Delsarte–Yudin and Cohn–Woo three-point bounds for 48 particles on the sphere S¹³ with the Coulomb repulsion 1/r

N = 48 classical particles lie on the unit sphere in ℝ¹⁴, and r is the chord between two. The energy E sums 1/r over all 1128 pairs, and E₀ is its minimum.

Bounds are rounded outwards (lower ones down, upper ones up). The percentages that pairs and triples leave or close come from the printed bounds.

With t = x·y = 1 − r²/2, a pair has f(t) = 1/(2 − 2t)^(1/2). The zonal polynomials of S¹³ are P₁ = t, P₂ = (14t² − 1)/13, P₃ = (16t³ − 3t)/13, P₄ = (96t⁴ − 32t² + 1)/65, … By the addition theorem, each structure factor S_k = 1 + (1/24) Σ_pairs P_k(t) is a sum of squares. For h = Σ c_k P_k,
E = 1152 c₀ − 24 h(1) + Σ_pairs (f − h) + 24 Σ_(k≥1) c_k S_k,
so E₀ ≥ 1152 c₀ − 24 h(1) if h ≤ f and c₁, c₂, … ≥ 0.

Where should h touch f? The uniform moments are ⟨t^j⟩ = 0, 1/14, 0, 3/224, … If S₁ to S_m vanished, a particle's 47 partners would have Σ t^j = 48⟨t^j⟩ − 1 = −1, 17/7, −1, −5/14, … up to j = m. Rule m, the Gauss or Radau quadrature for these sums, puts w partners at each root t of a polynomial. As f's derivatives are nonnegative, its Hermite interpolant there is an h ≤ f. Each has c_k ≥ 0, and proves E₀ ≥ 24 Σ w f. The last column is the rule's own 1 + Σ w P_(m+1)(t), which no real configuration can make negative. All entries are calculated from the unrounded t and w.
m | polynomial | t (w) | f(t) | lower bound | S_(m+1)
1 | 47t + 1 | −0.021 (47) | 0.6997 | 789.2 | −2.6
2 | (t + 1)(161t − 5) | −1 (2.39), 0.031 (44.61) | 0.5000, 0.7183 | 797.79 | −1.7
3 | 231t² + 91t − 10 | −0.483 (9.09), 0.090 (37.91) | 0.5806, 0.7411 | 800.904 | 1.3
At m = 4, the rule has a root outside (−1, 1). Rule 3 has S₅ = 1.4, S₆ = 0.85, S₇ = 0.89, S₈ = 1.1, S₉ = 1.0, and nothing negative up to k = 16, so by duality those degrees add nothing.

For an explicit h of degree 3, round the nodes to −0.5, −0.5, 0.1, 0.1 (doubled where h is tangent). Calculated unrounded and shown to 6 decimals, f's divided differences are
order 0: 0.57735, 0.57735, 0.745356, 0.745356
order 1: 0.19245, 0.28001, 0.414087
order 2: 0.145932, 0.223462
order 3: 0.129216
h = 0.57735 + 0.19245(t + 0.5) + 0.145932(t + 0.5)² + 0.129216(t + 0.5)²(t − 0.1)
= 0.706828 + 0.357765t + 0.262227t² + 0.129216t³
= 0.725558 + 0.381993 P₁ + 0.243496 P₂ + 0.104988 P₃.
Here f − h = (t + 0.5)²(t − 0.1)² f⁽⁴⁾(ξ)/24 ≥ 0, h(1) = 1.456035 and E₀ ≥ 800.89.

Could real particles follow rule 3? Call its shells A, B. The polynomials ℓ_a = Σ ℓ_ak P_k that are 1 on shell a and 0 on the others are 0.1563 − 1.7451 P₁, 0.8437 + 1.7451 P₁. Sums of their products would be uniform averages, so a pair in shell c, at t, would carry 48 Σ ℓ_ak ℓ_bk P_k(t)/n_k − ℓ_a(1)δ_bc − ℓ_b(1)δ_ac triangles with the other sides a and b, where n_k = 1, 14 counts harmonics. The table uses the unrounded t and ℓ.
ab on c | Gram determinant | count
AA on A | 0.073 | −0.699
AB on A | 0.566 | 8.788
BB on A | 0.742 | 29.123
AA on B | 0.566 | 2.107
AB on B | 0.742 | 6.982
BB on B | 0.977 | 29.928
The count is negative for AA on A. About one particle, each of its B partners would see others at azimuthal cosines −0.495 (×6.982), 0.082 (×29.928), so (from the unrounded values) their structure factors on S¹² would start 0, 0, 0.21, 1.27, 1.35, 0.84.

For three distinct particles x, y, z let u = x·y, v = x·z, p = y·z − uv and q = (1 − u²)(1 − v²). The zonal polynomials of the azimuths about x become Q₀ = 1, Q₁ = p, Q₂ = (13p² − q)/12, Q₃ = (5p³ − pq)/4, Q₄ = (85p⁴ − 30p²q + q²)/56, Q₅ = (323p⁵ − 170p³q + 15pq²)/168, … Averaged over triples, M_k[i, j] = 46⟨u^i v^j Q_k⟩ + ⟨u^(i+j) (1 − u²)^k⟩ is positive semidefinite, by the same addition theorem, and the Gram determinant requires q ≥ p². A semidefinite program adds this up to total degree D, and interval arithmetic verifies its bound.
D | moments | nearest shells t (w) with w > 0.06, uncertified | lower bound | seconds
6 | 22 | −0.48 (8.9), −0.02 (3.1), 0.1 (35) | 800.943 | 0.2
8 | 40 | −0.55 (5.3), −0.3 (5.1), 0.09 (36.4), 0.42 (0.2) | 801.134 | 0.8
10 | 66 | −0.58 (3.5), −0.49 (3.3), −0.01 (22.3), 0.16 (17.9) | 801.191 | 0.5
12 | 101 | −0.55 (6.6), 0 (25.2), 0.17 (15.2) | 801.195 | 4.0
14 | 146 | −0.55 (6.6), 0 (25.2), 0.17 (15.2) | no gain | 6.9
16 | 203 | −0.55 (6.6), 0 (25.2), 0.17 (15.2) | no gain | 14

The best of 1000 numerical descents has, numerically, 2 kinds of site (32 + 16). Its pairs lie at t = −0.757 (×16), −3/5 (×40), −0.432 (×128), 0 (×512), 0.121 (×224), 0.189 (×128), 1/5 (×80), where f = 0.5334, 0.5590, 0.5909, 0.7071, 0.7543, 0.7854, 0.7906 (at the unrounded t). Its verified energy gives 801.195 ≤ E₀ ≤ 801.314. Random positions average 822.91, so the correlation energy (the amount that the upper bound saves) is 21.60. Pairs alone leave 1.9% of the correlation energy. Triples close 9.5% of that at D = 6, 56.1% at D = 8, 70.0% at D = 10, 71.0% at D = 12, 71.0% at D = 14 and 71.0% at D = 16, leaving 0.55%.

At D = 8 the gain over pairs (uncertified) falls to 51% without M₀, 21% without M₁ and 52% without M₂. It stays above 95% without any one of q ≥ p², M₃ and M₄. At D = 12, S₁ to S₅ are 0, 0.00019, 0, 1.4, 1.3 in the relaxed optimum (where 0 means under 10⁻⁴) and 0, 0.012, 0, 1.5, 1.2 in the trial. On the trial, the certificate's slack comes from M₂ (50%), penalized triangles (35%), M₃ (7%), pairs off the contacts (6%) and smaller terms (2%). No pair's slack can exceed the gap, so interval bounds on it show that a ground state has every r ≥ 0.49.